Casimir bounds for spins 1/2 and 1 on a 9-site fragment of the kagome lattice

Sites 1, 2, 3, 4, 7, 9 have spin s = 1; sites 5, 6, 8 have spin s = 1/2. H = Σ J Sᵢ·Sⱼ over 11 bonds:
J = 3 on 6–8, 8–9
J = 2 on 4–7, 5–6
J = 1 on 2–5, 2–6, 4–5, 5–7
J = −1 on 1–3, 1–4, 3–4
Bound E₀, the lowest of its 5832 energies, by splitting H into solvable pieces.

Bounds are rounded outwards (lower ones down, upper ones up). Gaps, the slack and its shares come from the printed numbers.

If H is a sum of pieces, E₀ is at least the sum of their lowest eigenvalues. S(A) sums the spins on the sites A, so S(A)² = Σ s(s+1) + 2Σ Sᵢ·Sⱼ. Two such spins of sizes a and b, coupled to c (written a ⊗ b → c), have S(A)·S(B) = [c(c+1) − a(a+1) − b(b+1)]/2. Images are under (1 3).

Minimizing each bond, E₀ ≥ −3×1×1 − 4×(1/2)×(1 + 1) − 2×1×(1 + 1) − 2×(1/2)×(1/2 + 1) − 3×(1/2)×(1/2 + 1) − 3×(1/2)×(1 + 1) = −17.75. That would need S₅·S(2,4,6,7) = −3×1 − 0.75 = −3.75, below its minimum −2.25.

A star is a site with some of its neighbours. A linear program shares the couplings among stars:
  S₅·S(2,4,6,7) ≥ −(1/2)×(7/2 + 1) = −2.25
  S₆·S(2,5) ≥ −(1/2)×(3/2 + 1) = −1.25
  3 S₈·S(6,9) ≥ −3×(1/2)×(3/2 + 1) = −3.75
  −S₁·S₃ ≥ −1×1 = −1
  −S₁·S₄ ≥ −1×1 = −1; likewise S₃·S₄
  2 S₄·S₇ ≥ −2×1×(1 + 1) = −4
Pairs in several pieces get their full J: 2×1 = 2 on 5–6 (and pairs equivalent by symmetry). So E₀ ≥ −2.25 − 1.25 − 3.75 − 1 − 2×1 − 4 = −14.25. No weights do better: ⟨Sᵢ·Sⱼ⟩ = 1 on 1–3, 1–4, 3–4; −1 on 2–5, 2–6, 8–9; −0.5 on 4–5, 5–7; −2 on 4–7; −0.25 on 5–6, 6–8 obeys all such inequalities at this energy. But it makes S(4,5,7)² = 4.75 + 2×(−2×0.5 − 2) = −1.25, below its minimum 0.75.

Adding triangles:
  0.5 S(2,5,6)² ≥ 0
  0.5 S(4,5,7)² ≥ 0.5×(1/2)×(3/2) = 0.375
  3 S₈·S(6,9) ≥ −3×(1/2)×(3/2 + 1) = −3.75
  −S₁·S₃ ≥ −1×1 = −1
  −S₁·S₄ ≥ −1×1 = −1; likewise S₃·S₄
  S₄·S₇ ≥ −1×(1 + 1) = −2
  S₅·S₆ ≥ −(1/2)×(1/2 + 1) = −0.75
Pairs in several pieces get their full J: 2×1 = 2 on 4–7, 5–6 (and pairs equivalent by symmetry). Subtract the squares' s(s+1) terms, 1.5×2 + 1.5×0.75 = 4.125. So E₀ ≥ 0.375 − 3.75 − 1 − 2×1 − 2 − 0.75 − 4.125 = −13.25.

S(A)², S(B)² and S(A)·S(B) commute, so mixed pieces are solvable too, bonded or not:
  S₂·S(5,6) + S(5,6)² is least at 1 ⊗ 1 → 0: (−2) + 2 = 0
  0.5 S(4,5,7)² ≥ 0.5×(1/2)×(3/2) = 0.375
  3 S₈·S(6,9) ≥ −3×(1/2)×(3/2 + 1) = −3.75
  −S₁·S₃ ≥ −1×1 = −1
  −S₁·S₄ ≥ −1×1 = −1; likewise S₃·S₄
  S₄·S₇ ≥ −1×(1 + 1) = −2
Pairs in several pieces get their full J: 2×1 = 2 on 4–7 (and pairs equivalent by symmetry). Subtract the squares' s(s+1) terms, 1×2 + 2.5×0.75 = 3.875. So E₀ ≥ 0.375 − 3.75 − 1 − 2×1 − 2 − 3.875 = −12.25.

Any state's mean energy bounds E₀ from above. A collinear state with 2, 7, 8 down frustrates 4–5, 5–6 and gives −2 − 1.5 − 3×1 − 0.75 − 3×0.5 + 2×0.5 = −7.75. In a coupled state Sᵢ acts as gᵢS(A) (projection theorem), with g = 1 at first. Joining A to B adds the energy K times the product S(A)·S(B), where K = Σ J gᵢgⱼ over the bonds between them:
  Align S(1,3,4) to 3: g = 1/3, inner bonds −3×1×1 = −3.
  Align S(6,9) to 3/2: g = 1/3 for s = 1/2 and 2/3 for s = 1.
  S(6,9) with S₈, 3/2 ⊗ 1/2 → 1: product (2 − 3.75 − 0.75)/2 = −1.25, K = 3×(1/3) + 3×(2/3) = 3, energy −3.75; g scales by (3.75 − 1.25)/2 = 5/4 and −1/4.
  S₂ with S(6,8,9), 1 ⊗ 1 → 1: product (2 − 2 − 2)/2 = −1, K = 1×(5/12) = 5/12, energy −5/12; g scales by 1/2 and 1/2.
  S(2,6,8,9) with S₅, 1 ⊗ 1/2 → 1/2: product (0.75 − 2 − 0.75)/2 = −1, K = 1×(1/2) + 2×(5/24) = 11/12, energy −11/12; g scales by (2 − 1)/0.75 = 4/3 and −1/3.
  S(1,3,4) with S₇, 3 ⊗ 1 → 2: product (6 − 12 − 2)/2 = −4, K = 2×(1/3) = 2/3, energy −8/3; g scales by (12 − 4)/6 = 4/3 and −1/3.
  S(1,3,4,7) with S(2,5,6,8,9), 2 ⊗ 1/2 → 5/2: product (8.75 − 6 − 0.75)/2 = 1, K = 1×(−1/3)×(4/9) + 1×(−1/3)×(−1/3) = −1/27, energy −1/27.
So E₀ ≤ −3 − 3.75 − 5/12 − 11/12 − 8/3 − 1/27 = −1165/108, with S = 5/2.

method | certified E₀ | relative gap to −11.361
11 bonds | ≥ −17.750 | 56%
+ 31 stars | ≥ −14.250 | 25%
+ 3 triangles | ≥ −13.250 | 17%
7 pieces as above | ≥ −12.250 | 7.8%
SDP, ⟨O†O⟩ ≥ 0 for O linear in the spins (29 moments, <0.1 s) | ≥ −18.112 | 59%
SDP, O quadratic (408 moments, 0.1 s) | ≥ −11.458 | 0.85%
collinear | ≤ −7.750 | 32%
coupled | ≤ −10.787 | 5.1%
diagonalization (blocks ≤ 272, <0.1 s) | −11.362 to −11.361 | 0

Uncertified ⟨Sᵢ·Sⱼ⟩, averaged over images, in the ground state (coupled state in brackets): 1.000 (1.000) on 1–3, 0.862 (1.000) on 1–4, −0.699 (−0.500) on 2–5, −0.507 (−0.417) on 2–6, −0.140 (−0.148) on 4–5, −1.698 (−1.333) on 4–7, −0.103 (−0.208) on 5–6, 0.030 (0.111) on 5–7, −0.357 (−0.417) on 6–8, −0.884 (−0.833) on 8–9. The last split's slack, −11.361 + 12.25 = 0.889, divides among its pieces by how far their means in that state (from unrounded correlations) exceed their minima:
piece | mean | minimum | share with images
S₄·S₇ | −1.698 | −2 | 34%
−S₁·S₄ | −0.862 | −1 | 31%
0.5 S(4,5,7)² | 0.567 | 0.375 | 22%
S₂·S(5,6) + S(5,6)² | 0.089 | 0 | 10%
3 S₈·S(6,9) | −3.722 | −3.75 | 3%
−S₁·S₃ | −1 | −1 | 0%

Diagonalization finds S = 5/2 for the ground state. It puts other total spins, led by 3/2, above −11.331, so at least 0.03 higher.